Weighted clusters for the spin-1/2 Heisenberg model on the bilayer star lattice, J = (1, −0.6, 0.5)

Spins 1/2 sit on the infinite bilayer star lattice. Its 2D cell has twelve sites (A1 to A12), and A5(0,−1) is A5 shifted by (0,−1) cells. Each cell's 24 bonds form three symmetry classes:
class 1, J₁ = 1: A1–A3, A1–A12, A2–A7, A2–A9, A3–A12, A4–A5, A4–A8, A5–A8, A6–A10, A6–A11, A7–A9, A10–A11 (in a layer, making triangles)
class 2, J₂ = −0.6: A1–A5(0,−1), A2–A6(0,−1), A3–A4, A7–A11(−1,0), A8–A12(1,0), A9–A10 (in a layer, making dimers)
class 3, J₃ = 0.5: A1–A2, A3–A9, A4–A10, A5–A6, A7–A12, A8–A11 (rungs, making dimers)
H = Σ J Sᵢ·Sⱼ counts each bond once, with ħ = 1. Bound the ground-state energy per site, e.

Bounds are rounded outwards (lower ones down, upper ones up). Gaps and percentages come from the printed numbers.

Let c₁, c₂, c₃ be the means of ⟨S·S⟩ over each class. Then e = c₁ − 0.3 c₂ + 0.25 c₃. Adding angular momenta shows −c₂ ≥ −1/4 on a bond, 2c₁ + c₃ ≥ −5/4 on a three-arm star (A1, A2, A3, A12) and 3c₁ ≥ −3/4 on a triangle (A1, A3, A12). Multiplying by 0.3, 0.25 and 1/6 and summing gives e ≥ −0.5125.

Any state bounds e from above. These repeat a unit along the given cell vectors, perhaps with commuting or disjoint gates on top, so that interval arithmetic can evaluate them on the infinite lattice.
optimized unit | repeated by | e ≤
twelve unentangled spins | (1,0) (0,1) | −0.2625 + 10⁻⁶
twelve spins with 24 commuting gates exp(−iθSᶻSᶻ), one a bond, in local axes | (1,0) (0,1) | −0.3459
two 12-site clusters | (1,0) (1,−2) | −0.3763
one 12-site cluster joined by two 4-site gates | (1,0) (0,1) | −0.3861

For Anderson's cluster bound, spread one cell's total couplings, 12 for c₁, −3.6 for c₂ and 3 for c₃, over the matching terms in a cluster, to make an operator W. Averaged over its symmetry copies, ⟨W⟩ = 12e in the ground state, so e ≥ λ/12 for its lowest eigenvalue λ. The weights can be tuned, and other terms added with weights that cancel over equivalent places, since neither changes that average. These are six of 50 clusters tried with tuned weights, each the best trade-off of bound and simplicity in its size range, except V, picked as a weaker contrast:
I, a class-3 bond with four of its six neighbours: A1, A2, A3, A9, A7, A5(0,−1)
II, a class-2 bond with its six neighbours: A1, A5(0,−1), A2, A6(0,−1), A3, A12, A4(0,−1), A8(0,−1)
III, A1 with its four neighbours and six further sites: A1, A5(0,−1), A2, A3, A12, A7, A9, A4, A8(−1,0), A10, A11(−1,0)
IV, a class-1 triangle with its six neighbours and three further sites: A1, A3, A12, A2, A7, A9, A4, A5(0,−1), A8(−1,0), A10, A6(0,−1), A11(−1,0)
V, a square with its eight neighbours: A1, A2, A6(0,−1), A5(0,−1), A3, A7, A9, A12, A4(0,−1), A8(0,−1), A10(0,−1), A11(0,−1)
VI, a square with its six neighbours and six further sites: A1, A2, A7, A12, A3, A9, A4, A10, A5(0,−1), A6(0,−1), A8(−1,0), A11(−1,0), A5, A6, A8, A11

The table has certified lower bounds on e, with the number of free weights in brackets. The gap is from a row's best bound to the best trial state's energy, relative to that energy's magnitude, 0.3861.
cluster | sites | bonds by class | equal weights | tuned weights | added pair terms | added four-site terms | gap | seconds
I | 6 | 4+1+2 | −0.4679 | −0.4216 (4) | −0.4201 (8) | −0.4156 (20) | 7.6% | 0.1
II | 8 | 6+2+2 | −0.4760 | −0.4048 (2) | none free | none free | 4.8% | 0.3
III | 11 | 6+5+5 | −0.4211 | −0.3998 (7) | −0.3992 (22) | not run | 3.4% | 1
IV | 12 | 6+6+6 | −0.4271 | −0.3992 (1) | none free | none free | 3.4% | 1
V | 12 | 12+2+6 | −0.4150 | −0.4036 (2) | −0.4033 (3) | −0.3987 (12) | 3.3% | 3
VI | 16 | 12+6+8 | −0.4158 | −0.3974 (8) | −0.3958 (20) | not run | 2.5% | 39
On VI, tuned weights close 62% of the gap from −0.4158 and added pair terms 5.4%.

Number the sites of IV from 1 to 12. Each row's terms share its weight evenly.
for | terms | equal weight | mean in a ground state of that W | tuned weight
c₁ | 1–2, 1–3, 2–3, 4–5, 4–6, 5–6 | 12 | −0.242 | 12
c₂ | 1–8, 2–7, 3–9, 4–11, 5–12, 6–10 | −3.6 | 0.153 | −3.6
c₃ | 1–4, 2–6, 3–5 | 1.5 | −0.427 | 3.2
c₃ | 7–10, 8–11, 9–12 | 1.5 | −0.688 | −0.2
Equal weights let c₃ be −0.688 on 7–10 but −0.427 on the equivalent 1–4. Tuning gives these two terms the weights −0.067 and 1.1, and both means become −0.472 in a mixture of the tuned W's lowest states. For total Sᶻ = 0, 1, 2, 3, 4, W's lowest levels are −4.7902, −4.7855, −4.7540, −4.7289, −3.6938, and no other sector goes below the least of them. With these rounded weights, interval Cholesky factorization proves W ≥ −4.7903, so e ≥ −0.3992.

The best lower bound is the table's entry for VI with added pair terms, whose certificate isn't printed. So −0.3958 ≤ e ≤ −0.3861, which is 0.1236 to 0.1333 below the unentangled state's −0.2625. Diagonalizing 12 sites with periods (1,0) (0,1) gives an uncertified −0.3986, which the lower bound rules out for the infinite lattice.
uncertified mean | optimum of cluster VI | best trial state | difference × coefficient in e
c₁ | −0.2282 | −0.2269 | 0.0013
c₂ | 0.1610 | 0.1065 | 0.0164
c₃ | −0.4771 | −0.5094 | −0.0081
The last column adds up to 0.0096, which differs from cluster VI's gap of 0.0097 owing to rounding.

Retuning cluster IV, without added terms, at other values of J₃ gives these bounds, beside its uncertified means:
J₃ | e ≥ | c₁ | c₂ | c₃
−0.1 | −0.3271 | −0.25 | 0.25 | 0.08
0.1 | −0.3277 | −0.25 | 0.24 | −0.12
0.3 | −0.3557 | −0.24 | 0.20 | −0.39
0.7 | −0.4490 | −0.22 | 0.16 | −0.52
0.9 | −0.5034 | −0.21 | 0.14 | −0.56
1.3 | −0.6215 | −0.19 | 0.12 | −0.62
Used as a trial state at another J₃, the original ground state has energy e + (0.5 c₃)(J₃ − 0.5), which can't be below that row's bound. Since e ≤ −0.3861, J₃ = 0.9 gives c₃ ≥ (−0.5034 + 0.3861)/0.2 ≥ −0.587 and J₃ = 0.3 gives c₃ ≤ (−0.3557 + 0.3861)/(−0.1) ≤ −0.304.